The best order of 7 unequal parallel dipoles in a linear harmonic trap

7 classical particles move on the x axis: 3 of kind A (moment q = 1, trap energy 0.5x²), 3 of kind B (moment q = 6, trap energy 3x²) and 1 of kind C (moment q = 9, trap energy 4.5x²). A pair at distance r adds qq′/r³. Find the order in the ground state, and enclose its energy E₀.

Bounds, including the cost of other orders, are rounded outwards (lower ones down, upper ones up), and the closest rival's energy down and its slack up. Percentages come from the printed bounds.

Clusters first. Write each trap energy as kx²/2. The k total 30, so Lagrange's identity bounds the trap energy below by Σ_pairs kk′r²/60, and each pair can be minimized alone.
pair | number | energy | best r | minimum
AA | 3 | (1/60)r² + 1/r³ | 2.46 | 0.1680
AB | 9 | (1/10)r² + 6/r³ | 2.46 | 1.0082
AC | 3 | (3/20)r² + 9/r³ | 2.46 | 1.5123
BB | 3 | (3/5)r² + 36/r³ | 2.46 | 6.0492
BC | 3 | (9/10)r² + 54/r³ | 2.46 | 9.0738
So E₀ ≥ 59.48. The sum of a triple's three such pair energies has the minimum (certified as below) AAA 0.666 (×1), ABA 2.406 (×9), ACA 3.421 (×3), ABB 9.200 (×9), ACB 12.809 (×9), BBB 23.962 (×1), BCB 30.669 (×3). Each pair lies in 5 triples, and dividing the total by 5 gives E₀ ≥ 69.32. The 35 clusters of 4, divided by 10, give 79.61. The 21 clusters of 5, divided by 10, give 89.34.

In a fixed order each pair energy is convex in x′ − x, so it lies above its tangent at trial positions, a constant force 3qq′/r⁴. The particles then decouple. With G the net force on one from the others, minimizing kx²/2 − Gx gives E ≥ E_trial − Σ (kx − G)²/(2k) for that whole order. Take AABCBBA at −4.47, −3.52, −2.24, −0.55, 1.07, 2.64, 4.11. For each later particle, a row gives the distance, the pair energy and the force on that particle.
A₁ | 0.95, 1.166, 3.683 | 2.23, 0.541, 0.728 | 3.92, 0.149, 0.114 | 5.54, 0.035, 0.019 | 7.11, 0.017, 0.007 | 8.58, 0.002, 0.001
A₂ | 1.28, 2.861, 6.706 | 2.97, 0.344, 0.347 | 4.59, 0.062, 0.041 | 6.16, 0.026, 0.013 | 7.63, 0.002, 0.001
B₃ | 1.69, 11.188, 19.859 | 3.31, 0.993, 0.9 | 4.88, 0.31, 0.19 | 6.35, 0.023, 0.011
C₄ | 1.62, 12.701, 23.521 | 3.19, 1.663, 1.564 | 4.66, 0.089, 0.057
B₅ | 1.57, 9.303, 17.776 | 3.04, 0.214, 0.211
B₆ | 1.47, 1.889, 3.855
particle | G | kx | slack
A₁ | −4.552 | −4.47 | 0.0034
A₂ | −3.425 | −3.52 | 0.0045
B₃ | −13.526 | −13.44 | 0.00062
C₄ | −4.822 | −4.95 | 0.00091
B₅ | 6.494 | 6.42 | 0.00046
B₆ | 15.695 | 15.84 | 0.0018
A₇ | 4.136 | 4.11 | 0.00034
The rows' pair energies sum to 1.91 + 3.295 + 12.514 + 14.453 + 9.517 + 1.889, and the trap adds 65.389. The minimum for AABCBBA is therefore in [108.954, 108.967].

trial for AABCBBA | lower | upper | gap/E₀
equal spacing 1.4 from −4.6, matched to the equilibrium | 21 | 117 | 88%
equilibrium rounded to 0.1 | 106.6 | 109.2 | 2.4%
equilibrium rounded to 0.01 | 108.954 | 108.967 | 0.012%
equilibrium rounded to 0.001 | 108.96556 | 108.96590 | 0.00031%
Measured from the final upper bound, the cluster bounds leave 45%, 36%, 27% and 18%.

The closest rival, AABBCBA, taken at −4.54, −3.59, −2.32, −0.79, 0.82, 2.56, 4.04, has the unbalanced forces −0.016, −0.024, 0.004, −0.169, 0.577, −0.371, 0.008, so it can't go below its energy less its slack, 109.307 − 0.033 = 109.274. Certifying all 70 orders (up to reflection) at their equilibria, in interval arithmetic, took 0.1 s. The table has the lowest 14 and the highest two.
rank | order | spacings | E, at least
1 | AABCBBA | 0.95, 1.28, 1.69, 1.62, 1.57, 1.47 | 108.96588
2 | AABBCBA | 0.95, 1.27, 1.53, 1.61, 1.73, 1.48 | 109.305
3 | AACBBBA | 0.97, 1.43, 1.63, 1.46, 1.56, 1.47 | 111.73
4 | AAABCBB | 0.92, 0.82, 1.17, 1.66, 1.63, 1.61 | 112.42
5 | ABACBBA | 1.46, 1.08, 1.16, 1.61, 1.56, 1.47 | 112.60
6 | AABBBCA | 0.95, 1.27, 1.52, 1.46, 1.65, 1.64 | 112.93
7 | AAABBCB | 0.92, 0.81, 1.16, 1.50, 1.61, 1.78 | 113.43
8 | ABABCBA | 1.45, 1.06, 1.04, 1.60, 1.73, 1.48 | 113.50
9 | AABBCAB | 0.95, 1.27, 1.53, 1.60, 1.19, 1.11 | 114.29
10 | AAACBBB | 0.93, 0.83, 1.30, 1.62, 1.47, 1.60 | 114.33
11 | ABBACBA | 1.46, 1.55, 1.00, 1.11, 1.72, 1.48 | 114.46
12 | AABCBAB | 0.95, 1.28, 1.69, 1.60, 1.06, 1.09 | 114.50
13 | AABACBB | 0.95, 1.26, 1.05, 1.14, 1.62, 1.61 | 114.85
14 | AABCABB | 0.95, 1.27, 1.68, 1.11, 1.01, 1.59 | 115.94
69 | BBBAAAC | 1.57, 1.42, 0.93, 0.61, 0.62, 1.07 | 138.30
70 | BBAAABC | 1.54, 0.93, 0.60, 0.60, 0.92, 1.62 | 141.69
The first equilibrium's energy is at most 108.96589. So 108.96588 ≤ E₀ ≤ 108.96589, and the ground state is AABCBBA. Any inequivalent order costs at least 0.33 more, about 0.30% of E₀.